Bose–Hubbard model on the Shastry–Sutherland lattice at fixed chemical potential: moment bootstrap

Each site of the infinite Shastry–Sutherland lattice (a square lattice with orthogonal diagonals in every second square) holds any number of bosons, n = b†b. A site has 4 square bonds and 1 diagonal bond.
H = −Σ_square (b_i†b_j + h.c.) − ¼ Σ_diagonal (b_i†b_j + h.c.) + 15 Σ n_i(n_i − 1) − 15 Σ n_i.
Bound e, the lowest energy per site over all particle numbers.

Bounds and proved ranges are rounded outwards (lower ends down, upper ends up). Gaps come from the rounded bounds.

For a first lower bound, dropping (b_i − b_j)†(b_i − b_j) ≥ 0 from every bond leaves 15n(n − 1) − (77/4)n on each site. For n = 0, 1, 2, … this convex function starts 0, −77/4, −17/2, 129/4, so e ≥ −77/4.

Trial states give the upper bounds −15 from mean-field theory, which has n = 1; −15.141 from a product of clusters of 4 sites. A pair gas starts from n = 1 everywhere, with energy −15. Exciting a bond to the normalized first-order correction to its two sites costs Δ = 30, with matrix element τ = 2 and 1/2 on square and diagonal bonds. Let ψ be the square root of a distribution that excites disjoint bonds with weight y² each, y = 0.065 and 0.016. As ψ ≥ 0 and no off-diagonal element of H is positive, other hops can be dropped, and a bond that is excited with probability w adds at most w(Δ − 2τ/y). The monomer–dimer recursion gives w ≥ 0.004102 and 0.0002475. With 2 and 1/2 bonds per site that adds at most −0.262, so e ≤ −15.262.

The bootstrap works with the moments of a large periodic lattice's ground state, which stays a ground state when averaged over the space group, complex conjugation and the global phase. Let 1 be a neighbour of site 0 across a square bond and 2 be a neighbour across a diagonal bond, and average over the choices. Then
e = −15⟨n⟩ + 15⟨b†²b²⟩ − 4⟨b₀†b₁⟩ − ¼⟨b₀†b₂⟩.
Minimizing this under constraints that the ground state obeys gives a lower bound. For any operators O, the matrix ⟨O†O′⟩ is positive (positivity), and ⟨[H, O]⟩ = 0 (stationarity). As no O can lower the energy, the matrix G(O, O′) = ½⟨O†[H, O′] + O′†[H, O]⟩ is positive too (stability). For example,
G(b, b) = 15⟨n⟩ − 30⟨b†²b²⟩ + 4⟨b₀†b₁⟩ + ¼⟨b₀†b₂⟩
G(b†, b†) = −15 + 45⟨n⟩ + 30⟨b†²b²⟩ − 4⟨b₀†b₁⟩ − ¼⟨b₀†b₂⟩
G(n, n) = 4⟨b₀†b₁⟩ + ¼⟨b₀†b₂⟩
G(b², b²) = −60⟨b†³b³⟩ + 8⟨b₀†²b₀b₁⟩ + ½⟨b₀†²b₀b₂⟩
G(b†b², b†b²) = −15⟨b†²b²⟩ − 75⟨b†³b³⟩ − 30⟨b†⁴b⁴⟩ + 8⟨b₀†²b₀b₁⟩ + ½⟨b₀†²b₀b₂⟩ + 4⟨b₀†³b₀²b₁⟩ + ¼⟨b₀†³b₀²b₂⟩
G(b†², b†²) = 360⟨n⟩ + 360⟨b†²b²⟩ + 60⟨b†³b³⟩ − 16⟨b₀†b₁⟩ − ⟨b₀†b₂⟩ − 8⟨b₀†²b₀b₁⟩ − ½⟨b₀†²b₀b₂⟩
G(b, b†b²) = −15⟨b†²b²⟩ − 30⟨b†³b³⟩ + 4⟨b₀†²b₀b₁⟩ + ¼⟨b₀†²b₀b₂⟩

The first rung is positivity for the operators 1, b₀², b₀³, and b, b† and n on site 0 and its 5 neighbours. Later rungs add stationarity and stability, which grow with the moments in use, and these groups of operators with their adjoints (not counting any that the first rung has):
hops (10 operators): b_i†b_j, n_j on bonds at site 0
far (22 operators): b within two steps
cubics (52 operators): b_i, n_i b_i, n_i b_j, b_i†b_j² on the hops' bonds
pairs (21 operators): b_i², b_i b_j there
quartics (31 operators): b_i†²b_i², b_i†²b_i b_j, n_i n_j there
integers: ⟨O†(n₀ − m)(n₀ − m − 1)O′⟩ is positive, for m = 0…3 and O of degree 2 or less
Each dual certificate is checked in interval arithmetic. Its residual is controlled by a priori bounds ⟨b†ᵏbᵏ⟩ ≤ 1.7, 1.1, 0.24, 0.11, … for k = 1, 2, …, which follow from G(bᵏ, bᵏ) ≥ 0.

Each row keeps the earlier constraints. Where there was a choice, the first column shows the gap that each candidate would leave, and the best was taken. Gaps to −15.262 are relative to the size of the best trial state's retained hopping energy, which is 0.513.
gap if added | added | moments | largest matrix | e ≥ | gap | seconds (other candidates excluded)
– | first rung | 15 | 7 | −19.552 | 836% | 0.02
– | stationarity and stability | 30 | 7 | −19.552 | 836% | 0.03
hops 163%, far 836%, cubics 110%, pairs 836%, quartics 505%, integers 777% | cubics | 167 | 32 | −15.826 | 110% | 0.1
hops 52%, far 105%, pairs 102%, quartics 36%, integers 32% | integers | 287 | 32 | −15.426 | 32% | 0.3
hops 31%, far 18%, pairs 32%, quartics 32% | far | 411 | 43 | −15.352 | 18% | 0.6
hops 17%, pairs 18%, quartics 17% | hops | 484 | 43 | −15.348 | 17% | 1
pairs 17%*, quartics 13% | quartics | 1782 | 48 | −15.328 | 13% | 9
– | pairs | 1782 | 48 | −15.327 | 13% | 11
The last rung has 205 stationarity equations. Its gap is 79% without stability, 28% without cubics, 25% without far, 17%* without quartics, 16% without hops, 14% without integers, 14% without stationarity and still 13% without pairs. An asterisk means that the solver stalled short of the optimum, and the entry is the best that was certified with those constraints or some of them.

Some optimal moments of the first and last rungs follow. They are uncertified, and quantities at an optimum use their unrounded values. Extremizing a moment on the last rung, with the energy held below the best trial state's, proves a range for it. A dash marks a first-rung moment that isn't in e, or a range that wasn't calculated.
moment | first rung | last rung | proved range
⟨n⟩ | 1.142 | 1.001 | 0.991 to 1.007
⟨b†²b²⟩ | 0.162 | 0.030 | 0.015 to 0.040
⟨b₀†b₁⟩ | 1.142 | 0.184 | 0.122 to 0.208
⟨b₀†b₂⟩ | 1.142 | 0.119 | –
⟨n₀n₁⟩ | – | 0.996 | –
⟨b†³b³⟩ | – | 0.0002 | –
At the last optimum, G(b, b†b²)² ≤ G(b, b) G(b†b², b†b²) reads 0.0551² ≤ 14.9 × 0.350. The bounds leave open whether the density is exactly 1. In all, −15.327 ≤ e ≤ −15.262.

With stationarity, stability, cubics, integers and far added, at other chemical potentials:
coefficient of Σ n | e ≥ | trial state's e | ⟨n⟩
0 | −1.51 | −1.27 | 0.43 to 0.75
−15/2 | −7.845 | −7.762 | 0.949 to 1.008
−45/2 | −23.39 | −22.80 | 0.99 to 1.38
−30 | −33.92 | −32.90 | 1.30 to 1.85